A contact force in a cubic potential

A particle on the line has H = −d²/dx² − δ(x) + V with V = 9|x|³ (ħ²/2m = 1). Enclose its lowest energy E₀.

Bounds are rounded outwards (lower ones down, upper ones up). Gaps and percentages come from the rounded numbers as printed.

The ground state is even, so work on x > 0. The energy is ∫(ψ′² + Vψ²) − (1/2)ψ(0)². Completing the square with any W gives ∫((ψ′ + Wψ)² + Uψ²), with U = V + W′ − W², plus a boundary term. The boundary term is (W(0) − 1/2)ψ(0)², so W(0) = 1/2 gives E₀ ≥ inf U.

For W = 1/2, U = 9x³ − 1/4, and
  U + 1/4 = 9x³ ≥ 0
so E₀ ≥ −1/4 = −0.25.

With W = 1/2 + ax, inf U is largest near a = 1.80. For W = 1/2 + 2x, U = 9x³ + 2 − (4x² + 2x + 1/4), and
  U − 5/6 = 9x³ − 4x² − 2x + 11/12 = 9x(x − 1/2)² + 5(x − 17/40)² + 13/960 ≥ 0
so E₀ ≥ 5/6 > 0.83.

Upper bound. In this form of the energy a trial state needs no condition at 0. Take ψ = (1 + 3x)φ with φ = e^(−3x), so that ψ′/φ = −9x. Averaging over the normalized φ², ⟨xⁿ⁺¹⟩/⟨xⁿ⟩ = (n + 1)/6, so ⟨x⟩ = 1/6, ⟨x²⟩ = 1/18, ⟨x³⟩ = 1/36, ⟨x⁴⟩ = 1/54 and ⟨x⁵⟩ = 5/324. Then
  norm = ⟨9x² + 6x + 1⟩ = 1/2 + 1 + 1 = 5/2
  kinetic = ⟨81x²⟩ = 9/2
  potential = ⟨81x⁵ + 54x⁴ + 9x³⟩ = 5/4 + 1 + 1/4 = 5/2
Also ψ(0)²/∫φ² = 6, so E₀ ≤ (9/2 + 5/2 − 3)/(5/2) = 8/5 = 1.6.

Take ψ = (1 + 7x/2 + 21x²/2)φ with φ = e^(−9x/2), so that ψ′/φ = −189x²/4 + 21x/4 − 1. Averaging over the normalized φ², ⟨xⁿ⁺¹⟩/⟨xⁿ⟩ = (n + 1)/9, so ⟨x⟩ = 1/9, ⟨x²⟩ = 2/81, ⟨x³⟩ = 2/243, ⟨x⁴⟩ = 8/2187, ⟨x⁵⟩ = 40/19683, ⟨x⁶⟩ = 80/59049 and ⟨x⁷⟩ = 560/531441. Then
  norm = ⟨441x⁴/4 + 147x³/2 + 133x²/4 + 7x + 1⟩ = 98/243 + 49/81 + 133/162 + 7/9 + 1 = 1753/486
  kinetic = ⟨35721x⁴/16 − 3969x³/8 + 1953x²/16 − 21x/2 + 1⟩ = 49/6 − 49/12 + 217/72 − 7/6 + 1 = 499/72
  potential = ⟨3969x⁷/4 + 1323x⁶/2 + 1197x⁵/4 + 63x⁴ + 9x³⟩ = 6860/6561 + 1960/2187 + 1330/2187 + 56/243 + 2/27 = 18728/6561
Also ψ(0)²/∫φ² = 9, so E₀ ≤ (499/72 + 18728/6561 − 9/2)/(1753/486) < 1.47.

So 0.83 ≤ E₀ ≤ 1.47, a gap of 39% of the height above the sum of min V and the bare contact level (1.66). Numerically (uncertified) E₀ ≈ 1.414. On the same scale the lower bounds −0.25 and 0.83 miss it by 100% and 35%, and the upper bounds 1.60 and 1.47 by 11% and 3.4%.